The saturation field of the spin-1 Heisenberg comb with biquadratic exchange

Each cell n ∈ ℤ has spins aₙ and bₙ of length 1 (ħ = 1), and

H = H₀ − h Sᶻ_total, with H₀ = Σₙ [aₙ·aₙ₊₁ + 1.5 aₙ·bₙ − 2 (aₙ·aₙ₊₁)² − 3 (aₙ·bₙ)²].

Bracket h_sat, the least h at which the polarized state is a ground state.

Bounds and percentage ranges are rounded outwards (lower ends down, upper ends up). Excesses come from the printed numbers.

The polarized state has ⟨H₀⟩ = 1 + 1.5 × 1 − 2 × 1 − 3 × 1 = −2.5 per cell. A magnon (one spin lowered by a step) of momentum k costs an eigenvalue of h + T, where the Hermitian matrix T has

T_aa = −3.5 + 2 cos k, T_bb = −1.5, T_ab = 1.5.

With u = cos k, det(h + T) = h² + 2uh − 5h − 3u + 3. This is h(h − 3) at k = 0 and (h − 6)(h − 1) at k = π. Over all k, the largest root in h occurs at k = π. Below it a magnon lowers the energy, so h_sat ≥ h₁ = 6, where det(h + T) = 9(u + 1).

N magnons that change H₀ by E prove h_sat ≥ −E/N. A site named twice is lowered twice. On Bloch sums of the magnon pairs a₁a₁, a₁b₁, a₁a₂ and b₁b₁ with momentum 0, H₀ changes by [[−18, 4.5, 6, −3], [4.5, −6.5, 0, 4.5], [6, 0, −8, 0], [−3, 4.5, 0, −6]], with lowest level at most −22.8231, so h_sat ≥ 11.4115, above h₁. Each row below limits the span from the first magnon to the last, in sites ordered a₁, b₁, a₂, …, which cramps the larger N.

N | greatest span | states | momentum | mean span | h_sat ≥ | above h₁?
2 | 48 | 98 | 0 | 0.4 | 11.4671 | yes
3 | 24 | 648 | π | 10.7 | 9.6092 | yes
4 | 12 | 860 | 0 | 7.5 | 11.1804 | yes
5 | 8 | 756 | π | 6.3 | 9.3131 | yes
6 | 6 | 432 | 0 | 5.0 | 8.5999 | yes

The two magnons favour a₁a₁ (72%), a₁a₂ (13%) and a₁b₁ (9.1%), with the rest spread over other configurations.

From above, H is the sum of the translates of

K = a₁·a₂ + (3/2) a₁·b₁ − 2 (a₁·a₂)² − 3 (a₁·b₁)² − h[(1/2) (aᶻ₁ + aᶻ₂) + bᶻ₁],

whose polarized state lies below all its states with 1, 2, 3 and 4 magnons beyond h ≈ 6.712, 14.104, 8.482 and 6.258 respectively (no larger number needs more than the highest of these), so h_sat ≤ 14.104. Longer runs of sites, and added terms that cancel between translates, give these upper bounds:

best cluster tried of each length | equal shares | best terms added | excess over 11.4671 | time
a₁b₁a₂ | 14.104 | 12.408 | 8.2% | 0.06 s
a₁…b₂ | 12.392 | 12.392 | 8.1% | 0.09 s
a₁…a₃ | 14.345 | 11.594 | 1.1% | 0.2 s
a₁…b₃ | 12.941 | 11.592 | 1.1% | 1 s

So 11.4671 ≤ h_sat ≤ 11.592, which exceeds h₁ by 91.1 to 93.2%. The lower bound comes from the row with N = 2 and greatest span 48, and the upper from the row a₁…b₃, by separate certificates that are not printed.

With coupling g on (aₙ·bₙ)², and 2, 3 and 4 magnons kept within spans of only 32, 16 and 10 sites, which can understate or hide their binding:

g | h₁ | reached at | from 2 to 4 magnons | best upper bound on a₁…b₃
−0.75 | 6 | k = π | 9.7582 (N = 2) | 9.9694
−1.5 | 6 | k = π | 10.2284 (N = 2) | 10.4115
−4.5 | 6 | k = π | 13.0593 (N = 2) | 13.1379
−6 | 6 | k = π | 14.8938 (N = 2) | 14.9435
−9 | 6 | k = π | 18.9401 (N = 2) | 18.9628